Pairing of 16 active neutrons in the orbits above ¹⁰⁰Sn: quasi-spin bounds

Above a frozen core, the model keeps four levels (d5/2, g7/2, s1/2, d3/2) at ε = 0, 0.2, 2.4, 2.6 MeV, with room for Ω = 3, 4, 1, 2 time-reversed pairs. All 16 neutrons are paired (seniority 0). With p_j pairs in level j, and S₊ = Σ S_j₊ creating a pair in any state,
H = 0.4 p₂ + 4.8 p₃ + 5.2 p₄ − G S₊S₋, G = 0.6 MeV.
Bound the lowest energy E in this sector.

Bounds are rounded outwards (lower ones down, upper ones up), and the terms that go into them to the safe side. Gaps come from the printed numbers, unless stated otherwise.

The levels are quasi-spins 3/2, 2, 1/2, 1, with S_j₊S_j₋ = p_j(Ω_j − p_j + 1). The Fermi sea p = (3, 4, 1, 0) gives E ≤ 6.4 − 0.6·(3·1 + 4·1 + 1·1) = 1.6. The total quasi-spin is ≤ 5, so its Casimir gives S₊S₋ ≤ 8·3 = 24 and E ≥ 6.4 − 0.6·24 = −8. The state φ that attains 24 fills each level to 4/5, and has energy (4/5)·16.8 − 14.4 ≤ −0.96.

Schur complement. The state φ draws 8 of 10 places without replacement, so its energy variance is (8·2/9)·[77.76/10 − (16.8/10)²] ≤ 8.807. Orthogonal to φ the quasi-spin is ≤ 4, so S₊S₋ ≤ 7·2 and H ≥ 6.4 − 0.6·14 = −2. The lower root of (−0.96 − E)(−2 − E) = 8.807 gives E ≥ −4.50.

Cauchy–Schwarz. Here the hole ordering S₊S₋ = S₋S₊ + 6 does better. With weights w = 0.21, 0.29, 0.16, 0.34 of sum 1, S₋S₊ ≤ Σ S_j₋S_j₊/w_j, so H ≥ Σ f_j(p_j) − 3.6 with convex f_j:
f₁ = −(0.6/0.21)(p + 1)(3 − p), increments −2.86, 2.86, 8.57
f₂ = 0.4 p − (0.6/0.29)(p + 1)(4 − p), increments −3.74, 0.40, 4.54, 8.68
f₃ = 4.8 p − (0.6/0.16)(p + 1)(1 − p), increments 8.55
f₄ = 5.2 p − (0.6/0.34)(p + 1)(2 − p), increments 5.20, 8.73
The 8 smallest increments end at 8.57 (next: 8.68) and give p = (3, 3, 1, 1), so E ≥ 0 − 7.076 + 4.8 + 1.67 − 3.6 ≥ −4.21.

Barta. No off-diagonal element of H is positive, so E is at least the least local energy Hψ/ψ of any ψ > 0. With the amplitude Π x_j^p_j on each placement of the 8 pairs, Hψ/ψ = Σ 2ε_j p_j − G[8 + (Σ p_j/x_j)(Σ (Ω_j − p_j) x_j)]. For x = 1, 0.954, 0.447, 0.4, the five lowest of the 9 fillings p and the highest are
(3, 4, 1, 0): 6.4 − 0.6·(8 + 9.4301·0.8) ≥ −2.927
(3, 4, 0, 1): 6.8 − 0.6·(8 + 9.6929·0.847) ≥ −2.926
(3, 2, 1, 2): 16 − 0.6·(8 + 12.3336·1.908) ≥ −2.920
(2, 3, 1, 2): 16.4 − 0.6·(8 + 12.3818·1.954) ≥ −2.917
(1, 4, 1, 2): 16.8 − 0.6·(8 + 12.4301·2) ≥ −2.917
(2, 4, 1, 1): 11.6 − 0.6·(8 + 10.9301·1.4) ≥ −2.382
So E ≥ −2.927.

Two-level pieces. Write H as a sum of three pieces, each with one step of the spectrum and a share of G, so that E is at least the sum of their minima. With q pairs above level k, a piece is tridiagonal in q, for two quasi-spins that Perron–Frobenius makes maximal.
k | piece | quasi-spins | q | lowest ≥
1 | 0.4 q − 0.018 S₊S₋ | 3/2, 7/2 | 5 to 7 | 1.650
2 | 4.4 q − 0.534 S₊S₋ | 7/2, 3/2 | 1 to 3 | −3.859
3 | 0.4 q − 0.048 S₊S₋ | 4, 1 | 0 to 2 | −0.644
Piece 1 has diagonal (1.676, 2.112, 2.62) and off-diagonal −0.018·(6, √28). Shifted by −1.650, its pivots are 0.0260, 0.0134, 0.29 > 0.
Piece 2 has diagonal (−0.94, 0.256, 3.588) and off-diagonal −0.534·(√28, 6). Shifted by 3.859, its pivots are 2.92, 1.38, 0.0065 > 0.
Piece 3 has diagonal (−0.384, −0.368, −0.16) and off-diagonal −0.048·(4, √28). Shifted by 0.644, its pivots are 0.260, 0.134, 0.0033 > 0.
Summing all three, E ≥ −2.853.

The projected BCS state (S₁₊ + 0.95 S₂₊ + 0.42 S₃₊ + 0.39 S₄₊)⁸|0⟩/8! has a squared norm of about 0.762, the t⁸ coefficient of (1 + t)³ (1 + 0.9025 t)⁴ (1 + 0.1764 t) (1 + 0.1521 t)². It has ⟨p⟩ ≈ 2.73, 3.60, 0.585, 1.08 and, from unrounded values, Σ 2ε_j⟨p_j⟩ ≤ 9.86781 and ⟨S₊S₋⟩ ≥ 20.92599, so E ≤ 9.86781 − 0.6·20.92599 ≤ −2.6877. Barta's least and greatest local energies Hψ/ψ for a converged ψ > 0 (9 components, 20 ms) give −2.6926 ≤ E ≤ −2.6925, with ⟨p⟩ ≈ 2.73, 3.61, 0.593, 1.07. That upper bound is a gain of 4.2925 MeV on the sea, of which this projected state misses 0.11%.

The column G = 0.6 gives the gap from each lower bound above to −2.6925, as a share of that gain. The other two use their own gains, and retuned, unrounded bounds.
method | G = 0.15 | G = 0.6 | G = 2.4 | time
Casimir | 821% | 124% | 21% | <1 ms
Schur | 740% | 42% | 0.37% | <1 ms
Cauchy–Schwarz | 56% | 35% | 15% | 40 ms
Barta | 25% | 5.5% | 0.18% | 10 ms
two-level pieces | 59% | 3.7% | 0.15% | 30 ms